Six protons and nine neutrons in the 0g9/2 shell with a Gaussian force: bounds on the lowest T = 3/2 level

Six protons and nine neutrons occupy one j = 9/2 orbit, a finite basis of 20 states, as in the simplest model of ⁹⁵Pd on a ⁸⁰Zr core. In MeV,
H = −2 n₀ − 1.06 n₁ − 0.56 n₂ − 0.51 n₃ − 0.3 n₄ − 0.43 n₅ − 0.19 n₆ − 0.52 n₇ − 0.12 n₈ − 1.12 n₉,
where n_J counts the pairs of angular momentum J = 0, …, 9 (isospin 1 for even J, 0 for odd). The pair energies come, scaled and rounded, from an attraction ∝ exp(−r²/μ²) that acts only in even partial waves, with μ = 0.5 in units of the oscillator length. Bound E, the lowest of the 126 levels with isospin T = 3/2 and any total spin I.

Bounds are rounded outwards (lower ones down, upper ones up), and the certificate's collected terms down. Gaps and percentages come from the printed numbers.

⟨H⟩ depends only on the mean n_J ≥ 0, so minimizing it under any conditions that every state obeys bounds E from below. There are 15·14/2 = 105 pairs, so E ≥ 105·(−2) = −210. Written as a sum over pairs, T² fixes Y = n₀ + n₂ + n₄ + n₆ + n₈ at T(T + 1)/2 + 3·15·13/8 = 75. These sum rules give −183.60, at n₀ = 75 and n₉ = 30.

The square of the rank-k multipole operator (k = 1, …, 9) can't be negative. Recoupled into pairs, it is G_k = 15 + 2 Σ R_k(J) n_J ≥ 0, with R_k(J) = −10(−1)^J{9/2 9/2 J; 9/2 9/2 k} (a 6j symbol). The isovector one (k ≥ 1) is G′_k = 45 + 2 (Σ_(J even) − 3 Σ_(J odd)) R_k(J) n_J ≥ 0. The five holes form pairs too. In a channel of w = 2J + 1 (singlet) or 3(2J + 1) (triplet) states, reordering the operators counts h_J = n_J + w(1 − 2·15/20) ≥ 0 of them, so n₀ ≥ 3/2, n₁ ≥ 3/2, n₂ ≥ 15/2, n₃ ≥ 7/2, n₄ ≥ 27/2, n₅ ≥ 11/2, n₆ ≥ 39/2, n₇ ≥ 15/2, n₈ ≥ 51/2 and n₉ ≥ 19/2. The SO(5) quasi-spin Casimir gives n₀ = [(15 − v)(11 − v)/4 + t(t + 1) − 15/4]/10 at seniority v and reduced isospin t. State counting allows (v, t) = (1, 1/2), (3, 3/2), (3, 1/2) and (5, 3/2), with n₀ = 16/5, 12/5, 21/10 and 3/2, so n₀ ≤ 16/5.

Of these 29 inequalities the minimum violates 19. Each step imposes the violated one that raises the bound most. Only the closest runners-up are named, and bounds come from the unrounded minima.
1. Imposing n₀ ≤ 16/5 gives E ≥ −80.21, at n₀ = 16/5, n₂ = 359/5 and n₉ = 30. In its place, G′₉ (which was −105) would give −87.57, G₉ (which was −135) would give −103.23 and G₅ (which was −132) would give −109.54.
2. G′₉ = 45 − (92378 n₀ + 226746 n₁ + 50388 n₂ + 81396 n₃ + 11628 n₄ + 11628 n₅ + 969 n₆ + 513 n₇ + 19 n₈ + 3 n₉)/46189 is −39.7 there. Imposing G′₉ ≥ 0 gives E ≥ −67.90, at n₀ = 16/5, n₂ ≈ 24.46, n₄ ≈ 47.34 and n₉ = 30. In its place, G₁ (which was −69) would give −68.91, n₈ ≥ 51/2 would give −68.99 and G₉ (which was −70) would give −72.02.
3. G′₁ = 45 − (198 n₀ − 570 n₁ + 174 n₂ − 450 n₃ + 118 n₄ − 234 n₅ + 30 n₆ + 78 n₇ − 90 n₈ + 486 n₉)/99 is −208 there. Imposing G′₁ ≥ 0 gives E ≥ −51.79, at n₀ = 16/5, n₁ ≈ 6.07, n₂ ≈ 8.02, n₈ ≈ 63.78 and n₉ ≈ 23.93. In its place, G₉ (which was −30) would give −60.33.
4. G₃ = 15 − (6006 n₀ + 4550 n₁ + 2093 n₂ − 555 n₃ − 2429 n₄ − 2709 n₅ − 1120 n₆ + 1568 n₇ + 2940 n₈ − 1764 n₉)/3003 is −54.6 there. Imposing G₃ ≥ 0 gives E ≥ −49.73, at n₀ = 16/5, n₁ ≈ 7.56, n₅ ≈ 2.19, n₆ ≈ 43.85, n₈ ≈ 27.95 and n₉ ≈ 20.25. In its place, n₇ ≥ 15/2 would give −50.05.
5. Imposing n₇ ≥ 15/2 gives E ≥ −47.92, at n₀ = 16/5, n₁ ≈ 7.25, n₂ ≈ 1.73, n₆ ≈ 49.66, n₇ = 15/2, n₈ ≈ 20.41 and n₉ ≈ 15.25. In its place, G₅ (which was −21) would give −49.45.
6. Imposing n₅ ≥ 11/2 gives E ≥ −47.76, at n₀ = 16/5, n₁ ≈ 4.99, n₂ ≈ 10.74, n₅ = 11/2, n₆ ≈ 43.00, n₇ = 15/2, n₈ ≈ 18.06 and n₉ ≈ 12.01. In its place, G₇ (which was −16) would give −47.77.
7. Imposing n₃ ≥ 7/2 gives E ≥ −47.63, at n₀ = 16/5, n₁ ≈ 2.69, n₂ ≈ 15.53, n₃ = 7/2, n₅ = 11/2, n₆ ≈ 39.45, n₇ = 15/2, n₈ ≈ 16.82 and n₉ ≈ 10.81. In its place, G₅ (which was −4.9) would give −47.69.
8. G₁ = 15 − (198 n₀ + 190 n₁ + 174 n₂ + 150 n₃ + 118 n₄ + 78 n₅ + 30 n₆ − 26 n₇ − 90 n₈ − 162 n₉)/99 is −10.5 there. Imposing G₁ ≥ 0 gives E ≥ −46.45, at n₀ = 16/5, n₁ ≈ 1.95, n₂ ≈ 12.85, n₃ = 7/2, n₅ = 11/2, n₆ ≈ 38.86, n₇ = 15/2, n₈ ≈ 20.09 and n₉ ≈ 11.55. In its place, G₉ (which was −2.2) would give −47.34.
9. G₉ = 15 − (92378 n₀ − 75582 n₁ + 50388 n₂ − 27132 n₃ + 11628 n₄ − 3876 n₅ + 969 n₆ − 171 n₇ + 19 n₈ − n₉)/46189 is −0.51 there. Imposing G₉ ≥ 0 gives E ≥ −46.33, at n₀ = 16/5, n₁ ≈ 2.07, n₂ ≈ 12.57, n₃ = 7/2, n₅ = 11/2, n₆ ≈ 39.12, n₇ = 15/2, n₈ ≈ 20.12 and n₉ ≈ 11.43. In its place, n₄ ≥ 27/2 would give −46.44.
10. Imposing n₄ ≥ 27/2 gives E ≥ −46.33, at n₀ = 16/5, n₁ ≈ 2.0731, n₂ ≈ 9.7809, n₃ = 7/2, n₄ = 27/2, n₅ = 11/2, n₆ ≈ 21.8459, n₇ = 15/2, n₈ ≈ 26.6733 and n₉ ≈ 11.4269. In its place, G₆ (which was −22) would give −46.33.
Now all 29 hold, and G′₉ and G′₁ are no longer tight. For a certificate, subtract the conditions with rounded multipliers, collect terms, and give all 105 pairs the lowest coefficient:
H ≥ H − 1.1928 (16/5 − n₀) − 0.019055 G₃ − 0.72361 h₇ − 0.84745 h₅ − 0.72275 h₃ − 0.075194 G₁ − 0.22454 G₉ − 0.00034921 h₄ − 1.0846 (Y − 75)
≥ 85.36859 − 1.25423 n₀ − 1.25425 n₁ − 1.25421 n₂ − 1.25424 n₃ − 1.25421 n₄ − 1.25424 n₅ − 1.25422 n₆ − 1.25424 n₇ − 1.25422 n₈ − 1.25425 n₉
≥ 85.36859 − 105·1.25425 ≥ −46.33.
Leaving out one group at a time, the linear program falls to −47.70 without the hole pairs, to −47.69 without the odd-rank G_k and to −46.90 without seniority, and can spare the G′_k or the even-rank G_k.

Trial states in this sector bound E from above. The one of seniority 1, with n_J ≈ 3.20, 1.64, 8.16, 3.82, 14.69, 6.00, 21.21, 8.18, 27.74, 10.36, gives E ≤ −44.85. The best T = 3/2 vector in 146 determinants (80 ms), with n_J ≈ 3.09, 1.79, 8.40, 3.79, 14.78, 5.82, 21.07, 7.93, 27.66, 10.67, gives E ≤ −45.04. The best vector's excess of 1.29 MeV over −46.33 comes from the certificate's terms (multiplier times value in the unrounded state), led by 0.72361·0.431 for h₇ (24%), 0.84745·0.324 for h₅ (21%), 0.22454·1.15 for G₉ (20%), 0.72275·0.287 for h₃ (16%) and 1.1928·0.108 for (16/5 − n₀) (10%).

For O of the form a†a†a† (T1) or a†a†a (T2), the three-body terms of O†O + OO† ≥ 0 cancel, which leaves 49 matrix conditions on the n_J, of size ≤ 10. Step 10 violates eleven, above all T2 at rank 11/2 and isospin 1/2. That one implies −67 n₀ + 113 n₁ − 41 n₂ + 125 n₃ − 9 n₄ + 43 n₅ + n₆ + 17 n₇ + 11 n₈ − 54 n₉ ≥ 0, where step 10 has −3.0, and this cut alone gives −46.33. With all 49, a minimum (uncertified) has n_J ≈ 3.20, 2.27, 8.94, 3.50, 14.94, 5.50, 20.61, 7.50, 27.31, 11.23.
conditions | E ≥ | gap | time
sum rules | −183.60 | 4778% | <1 ms
linear program | −46.33 | 44% | 4 ms
+ T1 | −46.33 | 44% | 40 ms
+ T2 | −46.12 | 37% | 90 ms
Gaps to the upper bound are shares of the 2.90 MeV of binding below −42.14, the mean energy of all T = 3/2 states. So −46.12 ≤ E ≤ −45.04 MeV, with the lower bound from the T2 row, whose own certificate isn't printed.

With six protons, other numbers of neutrons and the least isospin that each allows, the two lower bounds and the upper one are:
neutrons | levels | linear program | + T1, T2 | E ≤
7 | 805 | −39.30 | −37.97 | −36.82
8 | 432 | −43.39 | −42.15 | −41.94
9 | 126 | −46.33 | −46.12 | −45.04
10 | 18 | −50.16 | −50.16 | −50.15
The second difference E(8) + E(10) − 2E(9) is therefore between −2.23 and 0.15 MeV. Its sign is left open.